Delsarte–Yudin bounds for 72 axes on ℝP² with the long-range repulsion −√r

N = 72 undirected axes in ℝ³ act as classical particles. Two at an angle θ have the distance r = sin θ. The energy E sums −√r over all 2556 pairs, and E₀ is its minimum.

Bounds are rounded outwards (lower ones down, upper ones up). Gaps come from the printed bounds, and shares of the gap are rounded so that they add up.

With t = cos²θ, a pair has f(t) = −(1 − t)^(1/4). The zonal polynomials of ℝP² are P₁ = (3t − 1)/2, P₂ = (35t² − 30t + 3)/8, P₃ = (231t³ − 315t² + 105t − 5)/16, P₄ = (6435t⁴ − 12012t³ + 6930t² − 1260t + 35)/128, P₅ = (46189t⁵ − 109395t⁴ + 90090t³ − 30030t² + 3465t − 63)/256, P₆ = (676039t⁶ − 1939938t⁵ + 2078505t⁴ − 1021020t³ + 225225t² − 18018t + 231)/1024, … By the addition theorem, each structure factor S_k = 1 + (1/36) Σ_pairs P_k(t) is a sum of squares. For h = Σ c_k P_k,
E = 2592 c₀ − 36 h(1) + Σ_pairs (f − h) + 36 Σ_(k≥1) c_k S_k,
so E₀ ≥ 2592 c₀ − 36 h(1) if h ≤ f and c₁, c₂, … ≥ 0.

Where should h touch f? The uniform moments are ⟨t^j⟩ = 1/3, 1/5, 1/7, 1/9, 1/11, 1/13, 1/15, 1/17, 1/19, … If S₁ to S_m vanished, a particle's 71 partners would have Σ t^j = 72⟨t^j⟩ − 1 = 23, 67/5, 65/7, 7, 61/11, 59/13, 19/5, 55/17, 53/19, … up to j = m. Rule m, the Gauss or Radau quadrature for these sums, puts w partners at each root t of a polynomial. As f's derivatives are nonnegative, its Hermite interpolant there is an h ≤ f. Each has c_k ≥ 0, and proves E₀ ≥ 36 Σ w f. The last column is the rule's own 1 + Σ w P_(m+1)(t), which no real configuration can make negative. The table skips some m, and its entries are calculated from the unrounded t and w.
m | polynomial | t (w) | f(t) | lower bound | S_(m+1)
1 | 71t − 23 | 0.324 (71) | −0.9068 | −2317.7 | −26
2 | t(115t − 67) | 0 (31.52), 0.583 (39.48) | −1.000, −0.8038 | −2277.2 | −21
3 | 385t² − 320t + 31 | 0.112 (46.21), 0.719 (24.79) | −0.9708, −0.7279 | −2264.59 | −18
4 | t(651t² − 700t + 145) | 0 (20.13), 0.280 (33.88), 0.795 (16.99) | −1.000, −0.9211, −0.6728 | −2259.64 | −16
5 | 4389t³ − 5775t² + 1855t − 85 | 0.055 (33.04), 0.421 (25.51), 0.840 (12.44) | −0.9860, −0.8724, −0.6323 | −2257.44 | −14
7 | 7865t⁴ − 14014t³ + 7700t² − 1330t + 35 | 0.032 (25.41), 0.262 (22.01), 0.603 (15.74), 0.885 (7.84) | −0.9919, −0.9270, −0.7938, −0.5819 | −2255.920 | −9.4
8 | t(12155t⁴ − 24310t³ + 16016t² − 3850t + 245) | 0 (11.46), 0.098 (21.71), 0.351 (18.2), 0.656 (12.89), 0.896 (6.75) | −1.000, −0.9746, −0.8976, −0.7659, −0.5685 | −2255.707 | −6.9
9 | 138567t⁵ − 303875t⁴ + 230230t³ − 70070t² + 7315t − 119 | 0.020 (20.11), 0.168 (18.43), 0.417 (15.27), 0.688 (11.01), 0.900 (6.18) | −0.9950, −0.9550, −0.8738, −0.7476, −0.5617 | −2255.6300 | −3.1
10 | t(499681t⁵ − 1154725t⁴ + 948090t³ − 330330t² + 45045t − 1617) | 0 (8.42), 0.054 (16.71), 0.212 (15.83), 0.445 (13.69), 0.697 (10.32), 0.902 (6.03) | −1.000, −0.9861, −0.9421, −0.8631, −0.7416, −0.5600 | −2255.6161 | 4.7
At m = 11, the rule has a root outside (0, 1). Rule 10 has S₁₂ = 11, S₁₃ = −8.4, S₁₄ = 2.1, S₁₅ = −0.42, S₁₆ = 0.69.

For an explicit h of degree 5, round the nodes to 0.05, 0.05, 0.4, 0.4, 0.85, 0.85 (doubled where h is tangent). Calculated unrounded and shown to 5 decimals, f's divided differences are
order 0: −0.98726, −0.98726, −0.88011, −0.88011, −0.62233, −0.62233
order 1: 0.2598, 0.30613, 0.36671, 0.57284, 1.03722
order 2: 0.13237, 0.17308, 0.45806, 1.03196
order 3: 0.11633, 0.35622, 1.27532
order 4: 0.29987, 1.14887
order 5: 1.06125
h = −0.98726 + 0.2598(t − 0.05) + 0.13237(t − 0.05)² + 0.11633(t − 0.05)²(t − 0.4) + 0.29987(t − 0.05)²(t − 0.4)² + 1.06125(t − 0.05)²(t − 0.4)²(t − 0.85)
= −1.00028 + 0.26278t − 0.09093t² + 0.91566t³ − 1.55732t⁴ + 1.06125t⁵
= −0.87662 + 0.3011 P₁ + 0.0981 P₂ + 0.04368 P₃ + 0.01902 P₄ + 0.00588 P₅.
Here f − h = (t − 0.05)²(t − 0.4)²(t − 0.85)² f⁽⁶⁾(ξ)/720 ≥ 0, h(1) = −0.40884 and E₀ ≥ −2257.5.

Rule 10 violates S₁₃ ≥ 0. Linear programs go further, with h ≤ f proved in interval arithmetic.
degree | k > 10 held at S_k ≈ 0 | nearest shells t (w) with w ≥ 0.01, uncertified | lower bound | next S_k ≤ −0.002 (k ≤ 30) | seconds
13 | 13 | 0.453 (13.02), 0.699 (10.17), 0.902 (6.01) | −2255.6147 | S₁₄ = −7.5 | 0.07
14 | 13, 14 | 0.475 (10.71), 0.702 (9.87), 0.902 (5.99) | −2255.6128 | S₁₅ = −6.6 | 0.08
15 | 13, 14, 15 | 0.529 (5.98), 0.707 (9.25), 0.902 (5.95) | −2255.6109 | S₁₆ = −5.6 | 0.09
16 | 13, 14, 15, 16 | 0.594 (4.51), 0.715 (8.05), 0.903 (5.91) | −2255.6092 | S₁₇ = −4.3 | 0.08
30 | 13, 14, 15, 16, 17, 18, 21, 24, 25, 28, 29 | 0.653 (6.24), 0.734 (5.03), 0.903 (5.86) | −2255.6075 | – | 0.2

The best of 1000 numerical descents has, numerically, the point group Th, 8 kinds of site and the Delaunay coordinations 5 (×6), 6 (×66), with t from 0.0002 to 0.915. Its verified energy gives −2255.6075 ≤ E₀ ≤ −2255.5883. Random positions average −2233.99, so the correlation energy (the amount that the upper bound saves) is 21.60. Relative to the correlation energy, the gap is 288% at degree 1, 100% at 2, 42% at 3, 19% at 4, 8.6% at 5, 1.5% at 7, 0.55% at 8, 0.19% at 9, 0.13% at 10, 0.12% at 13, 0.11% at 14, 0.10% at 15, 0.097% at 16 and 0.089% at 30.

Of the remaining gap of 0.0192, Σ (f − h) supplies 35.7% (all shares are uncertified, and from unrounded values). Here the trial's pairs are assigned to the relaxed optimum's nearest shell in t, for the first 7 of 11:
r | partners, relaxed | partners, trial | share of gap
0.312 | 5.86 | 5.92 | 33.0%
0.516 | 5.03 | 5.58 | 1.8%
0.589 | 6.24 | 5.83 | 0.5%
0.738 | 9.19 | 10 | 0.3%
0.806 | 6.61 | 6.08 | 0.1%
0.893 | 8.47 | 6.33 | under 0.1%
0.916 | 4.54 | 6.83 | under 0.1%
The S_k supply 64.3%, with 16.6% from those that the next table leaves out. Forbidding P_k at degree 30 adds the last column to the relative gap. A 0 means zero within the solvers' tolerance.
k | c_k | relaxed S_k | trial S_k | share of gap | loss
1 | 0.308 | 0 | 0 | 0% | 1100%
2 | 0.107 | 0 | 4.7×10⁻⁶ | 0.1% | 233%
8 | 0.00232 | 0 | 0.033 | 14.6% | 1.2%
9 | 0.000865 | 0 | 0.13 | 21.7% | 0.39%
10 | 0.000207 | 0 | 0.25 | 9.9% | 0.041%
11 | 0 | 7.6 | 7.1 | 0% | 0
12 | 0 | 1.9 | 1.4 | 0% | 0
13 | 5.40×10⁻⁵ | 0 | 0.14 | 1.4% | 0.023%

No slack term can exceed the gap, so a ground state has every r ≥ 0.15 (by interval bounds on the last f − h; the trial's least is 0.292) and S₁ ≤ 0.0192/(36c₁) ≤ 0.0018.